Proving the ground-state spin of a seven-site cluster with 15 bonds as the repulsion varies

The seven sites have one orbital each, and the 15 bonds are 1–2–…–7, 1–4, 1–7, 2–4, 2–5, 2–6, 2–7, 3–6, 4–6 and 4–7. The Hamiltonian is H = −t Σ hᵢⱼ + U Σ nᵢ↑nᵢ↓, where hᵢⱼ = Σσ (c†ᵢσ cⱼσ + h.c.) hops along a bond. Here t = 1, so energies are in units of t.

E(S) is the finite model's lowest energy with six electrons and total spin S. Which spin is lowest at each point of 0.5 ≤ U ≤ 6?

Lower bounds are rounded down, intervals where the spin is proved are rounded inwards, and those that contain a crossing outwards. Percentages come from the printed intervals.

The one-electron levels are −4.543, −0.773, 0, 0.472, 1, 1.642 and 2.202, so six free electrons close a shell below a gap of 0.472. Values on a grid prove nothing in between, but each E is a minimum of functions linear in U, and so is concave. It therefore lies above the chord through any two lower bounds, between their points, and below the straight line ⟨H(U)⟩ of any one trial state, whose slope is that state's number of doubly occupied sites. The lower bounds below come from verified Cholesky factorizations (the numbers of multiplets are 490 for S = 0 and 588 for S = 1; 1.1 s in all), and the lines from the lowest state at each point, rounded upwards.

U | E(0) ≥ | line above E(0) | E(1) ≥ | line above E(1) | other spins ≥
0.5 | −9.8634 | −10.6063 + 1.4861U | −9.5878 | −10.1409 + 1.1065U | −8.0360
1.2 | −8.8750 | −10.4785 + 1.3364U | −8.8514 | −10.047 + 0.9965U | −7.5725
1.5 | −8.5129 | −9.9119 + 0.9328U | −8.5598 | −9.9807 + 0.9474U | −7.3841
2 | −8.0717 | −9.7378 + 0.8331U | −8.1068 | −9.8352 + 0.8643U | −7.0845
2.5 | −7.6785 | −9.5305 + 0.7409U | −7.6955 | −9.649 + 0.7815U | −6.8035
3 | −7.3294 | −9.3006 + 0.6571U | −7.3249 | −9.4291 + 0.7015U | −6.5415
3.4 | −7.0789 | −9.1078 + 0.5968U | −7.0566 | −9.2356 + 0.641U | −6.3457
4 | −6.7452 | −8.8152 + 0.5176U | −6.6974 | −8.9287 + 0.5579U | −6.0745
4.8 | −6.3870 | −8.2714 + 0.3926U | −6.3139 | −8.2633 + 0.4062U | −5.7536
6 | −5.9650 | −7.8523 + 0.3146U | −5.8791 | −7.8135 + 0.3225U | −5.3509

The lines above E(0) from U = 4.8 and 6 meet at U ≈ 5.37308, at a height of −6.1619. The nearest rival chord, under E(1), is at −6.1063 there and clears both ends too, so S = 0 on that whole interval. Between U = 1.2 and 1.5, the chord under E(1) minus the line −10.4785 + 1.3364U above E(0) goes from 0.02342 to −0.0859, which gives S = 0 from 1.2 up to 1.26. Between U = 2.5 and 3, the chord under E(0) minus the line −9.649 + 0.7815U above E(1) goes from 0.01675 to −0.0249, which gives S = 1 from 2.5 up to 2.70. The points were chosen one at a time, each near the middle of a long stretch that was still open. Using every interval's chords and the lines from its two ends, they decide this much:

point added | proved | share of the range left open
0.5 and 6 | S = 0 on (0.5, 0.83) and (5.77, 6) | 90%
4 | S = 0 on (0.5, 0.91), (3.85, 4.43) and (5.1, 6) | 66%
2 | S = 0 on (0.5, 1.05), (3.75, 4.43) and (5.1, 6); S = 1 on (1.9, 2.17) | 56%
3 | S = 0 on (0.5, 1.05), (2.97, 3.14), (3.57, 4.43) and (5.1, 6); S = 1 on (1.9, 2.28) | 48%
1.5 | S = 0 on (0.5, 1.1), (2.97, 3.14), (3.57, 4.43) and (5.1, 6); S = 1 on (1.39, 2.28) | 38%
2.5 | S = 0 on (0.5, 1.1), (2.95, 3.14), (3.57, 4.43) and (5.1, 6); S = 1 on (1.39, 2.7) | 30%
4.8 | S = 0 on (0.5, 1.1), (2.95, 3.14) and (3.57, 6); S = 1 on (1.39, 2.7) | 18%
3.4 | S = 0 on (0.5, 1.1) and (2.95, 6); S = 1 on (1.39, 2.7) | 9.8%
1.2 | S = 0 on (0.5, 1.26) and (2.95, 6); S = 1 on (1.32, 2.7) | 5.6%

The singlet and the triplet cross somewhere in 1.26 ≤ U ≤ 1.32. At U = 1.2 their lines' slopes are 1.3364 and 0.9965, so raising U favours the triplet. The triplet and the singlet cross somewhere in 2.70 ≤ U ≤ 2.95. At U = 3 their lines' slopes are 0.7015 and 0.6571, so raising U favours the singlet.